Lower bounds from spin-reflection positivity for a C₁₁H₁₁ radical with one hexagon in the Hubbard model

The molecule is C₁₁H₁₁, with the SMILES [CH2]C=C(C=C)c1ccccc1. Its 11 carbons, numbered in that order, have one π orbital each, and the 11 bonds are 1–2–3–4–5, 6–7–8–9–10–11, 3–6 and 6–11. The Hamiltonian is H = −t Σ hᵢⱼ + U Σ nᵢ↑nᵢ↓, where hᵢⱼ = Σσ (c†ᵢσ cⱼσ + h.c.) hops along a bond. Here t = 1 and U = 8, so energies are in units of t.

E(M) is the lowest energy of this finite lattice model with 11 π electrons and Sᶻ = M, that is, with total spin at least M. We certify these energies and the spin gap.

Bounds are rounded outwards (lower ones down, upper ones up), unless marked ≈. Differences and percentages come from the printed numbers, and errors marked < are rounded up.

Atoms 1, 3, 5, 7, 9 and 11 form one sublattice, against five in the other, and we start from half the difference, M = 1/2. Exchange particles and holes for the down spins, with a sign on one sublattice. A state becomes a 462×462 matrix W, indexed by the occupations a of six up electrons and b of six down holes. H acts as L(W) = TW + WT + D∘W, where T is the spinless hopping, ∘ multiplies entries, and D(a, b) = 48 − 8a·b. The cross term is minus a Gram matrix.

Replacing a Hermitian W by |W| can't raise that term and changes no other, so some lowest state has W₀ ⪰ 0 (Lieb). If W ≻ 0 and L(W) ⪰ eW, then E(1/2) tr(W₀W) = tr(W₀L(W)) ≥ e tr(W₀W). This matrix form of Barta's bound needs only 462×462 factorizations for 213,444 amplitudes. The Hückel levels are ±2.236, ±1.732, ±1 (three times) and 0. W = 1 has L(W) = 2T, so the lowest six give e ≈ 2×(−6.968) = −13.936. The best determinant found gives −2.70034 and a converged Lanczos vector −3.61601. Errors below are measured from the latter, as shares of the correlation energy between the two, 0.91567.

The matrix exp(−βT) is a projected spin-density-wave state, and multiplying its entries by exp(−gD), a Gutzwiller factor, keeps it positive. With tr W² = 1 and δ = 10⁻⁷ added to the diagonal, the largest e and the Rayleigh quotient bracket E(1/2) (a dash is below −100):

β | g = 0 | g = 0.05 | g = 0.1 | g = 0.2 | g = 0.3
0.1 | [−9.1, −1.8] | [−10.6, −1.3] | [−11.6, −0.9] | [−12.9, −0.4] | [−13.5, −0.2]
0.2 | [−5.5, −2.80] | [−7.7, −2.3] | [−9.5, −1.7] | [−11.8, −0.8] | [−13.0, −0.4]
0.3 | [−13.1, −2.85] | [−5.5, −2.85] | [−7.7, −2.3] | [−10.8, −1.2] | [−12.5, −0.6]
0.5 | [−52, −1.4] | [−11.8, −2.95] | [−5.0, −3.03] | [−9.0, −1.9] | [−11.5, −0.9]
1 | [–, 3.3] | [−38, −1.0] | [−10.6, −2.96] | [−6.7, −2.82] | [−9.9, −1.5]
2 | [–, 6.8] | [−62, 1.5] | [−22, −1.6] | [−11.3, −3.04] | [−9.8, −1.9]

The best lower bound here, at β = 0.5 and g = 0.1, errs by 151%, and the best upper bound, at β = 2 and g = 0.2, by 63%. Lanczos vectors grown from W = 1 needn't be positive, so δ is tuned for their lower bounds.

steps | least eigenvalue of W | δ | E(1/2) ≥ | error | E(1/2) ≤ | error
4 | −0.003 | 0.03 | −5.39 | 194% | −2.977 | 70%
8 | −0.02 | 0.1 | −7.25 | 397% | −3.415 | 22%
12 | −0.01 | 0.1 | −8.64 | 549% | −3.545 | 7.8%
16 | −0.005 | 0.03 | −9.56 | 649% | −3.592 | 2.6%
24 | −0.002 | 0.03 | −9.31 | 622% | −3.6142 | 0.20%
32 | −9×10⁻⁴ | 0.01 | −7.86 | 463% | −3.61587 | 0.015%
48 | −10⁻⁵ | 10⁻⁴ | −5.32 | 186% | −3.61601 | <0.002%

After 141 Lanczos steps, W's eigenvalues begin 0.498, 0.295, 0.248, 0.244 and 0.188. With δ = 10⁻¹⁰ it proves −3.61603 ≤ E(1/2) ≤ −3.61601, in 4.1 s. Other sectors go the same way.

M | size of W | free electrons | E(M) ≥ | E(M) ≤ | E(M) − E(M − 1)
1/2 | 462 | −13.936 | −3.6161 | −3.6160 | –
3/2 | 330 | −11.936 | −3.2374 | −3.2373 | [0.3786, 0.3788]
5/2 | 165 | −9.936 | −2.7259 | −2.7258 | [0.5114, 0.5116]
7/2 | 55 | −7.936 | −2.0172 | −2.0171 | [0.7086, 0.7088]
9/2 | 11 | −4.472 | −1.1423 | −1.1422 | [0.8748, 0.8750]
11/2 | 1 | 0.000 | 0.0000 | 0.0000 | [1.1422, 1.1423]

So the ground state is a doublet, and the lowest state of higher spin is 0.3786 to 0.3788 above it, against 2.000 for free electrons.